Orientation of ⁸⁸Sr¹³⁰Te in 8 kV/cm and 3 GW/cm²

Treat ⁸⁸Sr¹³⁰Te as a rigid linear rotor with B = 1.18 GHz. A static field of 8 kV/cm acts on its dipole of 10.64 D, and a nonresonant laser of 3 GW/cm², polarized along that field, acts on its polarizability anisotropy of 18 Å³ (B3LYP/def2-TZVPPD). The coupling is 0.5034 GHz per D·kV/cm and 0.3163 GHz per Å³·GW/cm². In units of B, rounded, with constants dropped and nuclear spin ignored,

H = J² − 36.3 cos θ − 14.5 cos²θ,

where θ is the angle between axis and field. The angular momentum J has projection M = 3 on the field. Bound the lowest energy E in this sector, and its ⟨cos θ⟩. All claims are about this model, not about experiment.

Bounds, including derived ones and the tabulated min U and max U, are rounded outwards (lower ones down, upper ones up). Slacks come from the printed numbers.

Put c = cos θ and write the state's θ dependence as (1 − c²)^(3/2)f(c). Then H takes f to −(1 − c²)f″ + 8cf′ + (12 − 36.3c − 14.5c²)f. Dropping the derivatives gives E ≥ −38.80, from c = 1. The field-free state f = 1 has ⟨c⟩ = 0 and ⟨c²⟩ = 1/9, so E ≤ 10.39.

For f = exp(∫W dc) the local energy is

U = 12 − 36.3c − 14.5c² + 8cW − (1 − c²)(W′ + W²),

and Barta's inequalities put E between its least and greatest values on [−1, 1]. The least is concave in W, so finding a good polynomial W is a convex problem.

W = 4.13 gives U = −5.0569 − 3.26c + 2.5569c², with minimum −6.0960 at c = 0.64.

W = 4.2242 − 0.1269c gives U ≈ −5.71697 − 1.4343c + 2.18566c² − 1.0721c³ + 0.0161c⁴, with minima −6.0216 at c = 0.54 and −6.0216 at c = 1.

W = 4.26598 − 0.23154c + 0.0666c² gives U ≈ −5.967045 − 0.32987c + 0.992886c² − 1.278649c³ + 0.617404c⁴ − 0.030841c⁵ + 0.004436c⁶, with minima −6.00659 at c = 0.36 and −6.00656 at c = 0.74.

In the table, Ritz's upper bound uses a polynomial f of one degree more than W. Degree 25 gives E ≤ −6.00508005, which is 16.4 below the field-free state's energy. Slack is the distance from min U up to that bound, relative to 16.4. The moments are those of the dual optimum, an uncertified distribution on the lowest points of U.

degree of W | min U | slack | max U | Ritz | ⟨c⟩ | ⟨c²⟩ | time
0 | −6.097 | 0.56% | 0.8 | 0.8 | 0.627 | 0.393 | 30 ms
1 | −6.022 | 0.10% | −1.0 | −3.6 | 0.616 | 0.407 | 50 ms
2 | −6.0066 | 0.0093% | −2.7 | −5.41 | 0.613 | 0.410 | 70 ms
3 | −6.00542 | 0.0021% | −3.6 | −5.89 | 0.613 | 0.411 | 100 ms
5 | −6.005092 | 7.3×10⁻⁵% | −5.02 | −6.0038 | 0.613 | 0.411 | 200 ms
7 | −6.00508062 | 3.5×10⁻⁶% | −5.63 | −6.0050757 | 0.613 | 0.411 | 300 ms

The state of degree 25 has ⟨c⟩ = 0.613 and ⟨c²⟩ = 0.411. Altogether −6.00508062 ≤ E ≤ −6.00508005, or about −7.086 GHz for ⁸⁸Sr¹³⁰Te. Barta's lower bound is closer than Ritz's upper one in every row. The constant W = 36.3/8 would make U flat, and the bound exact, if the cos²θ coupling were W² ≈ 20.6 in place of 14.5.

E is concave in the coupling x = 36.3 of cos θ, with slope −⟨cos θ⟩. Lower bounds on either side (each from its own W), with the Ritz bound at x (rounded up), therefore enclose the slope. W of degree 0 gives E ≥ −4.24 at x = 33.3 and E ≥ −8 at 39.3, so (−4.24 + 6)/3 ≤ ⟨cos θ⟩ ≤ (−6 + 8)/3, or 0.586 ≤ ⟨cos θ⟩ ≤ 0.667. W of degree 1 gives E ≥ −4.194 at x = 33.3 and E ≥ −7.886 at 39.3, so (−4.194 + 6.005)/3 ≤ ⟨cos θ⟩ ≤ (−6.005 + 7.886)/3, or 0.603 ≤ ⟨cos θ⟩ ≤ 0.627. W of degree 7 gives E ≥ −5.9866842 at x = 36.27 and E ≥ −6.0234808 at 36.33, so (−5.9866842 + 6.00508)/0.03 ≤ ⟨cos θ⟩ ≤ (−6.00508 + 6.0234808)/0.03, or 0.61319 ≤ ⟨cos θ⟩ ≤ 0.61336. The mean dipole of ⁸⁸Sr¹³⁰Te along the field is between 6.5243 and 6.5262 D.

Gaps and ratios use the printed bounds unless stated. Intermediate decimals and uncertified values are each rounded from full precision. The final lower bound is the table's at degree 7.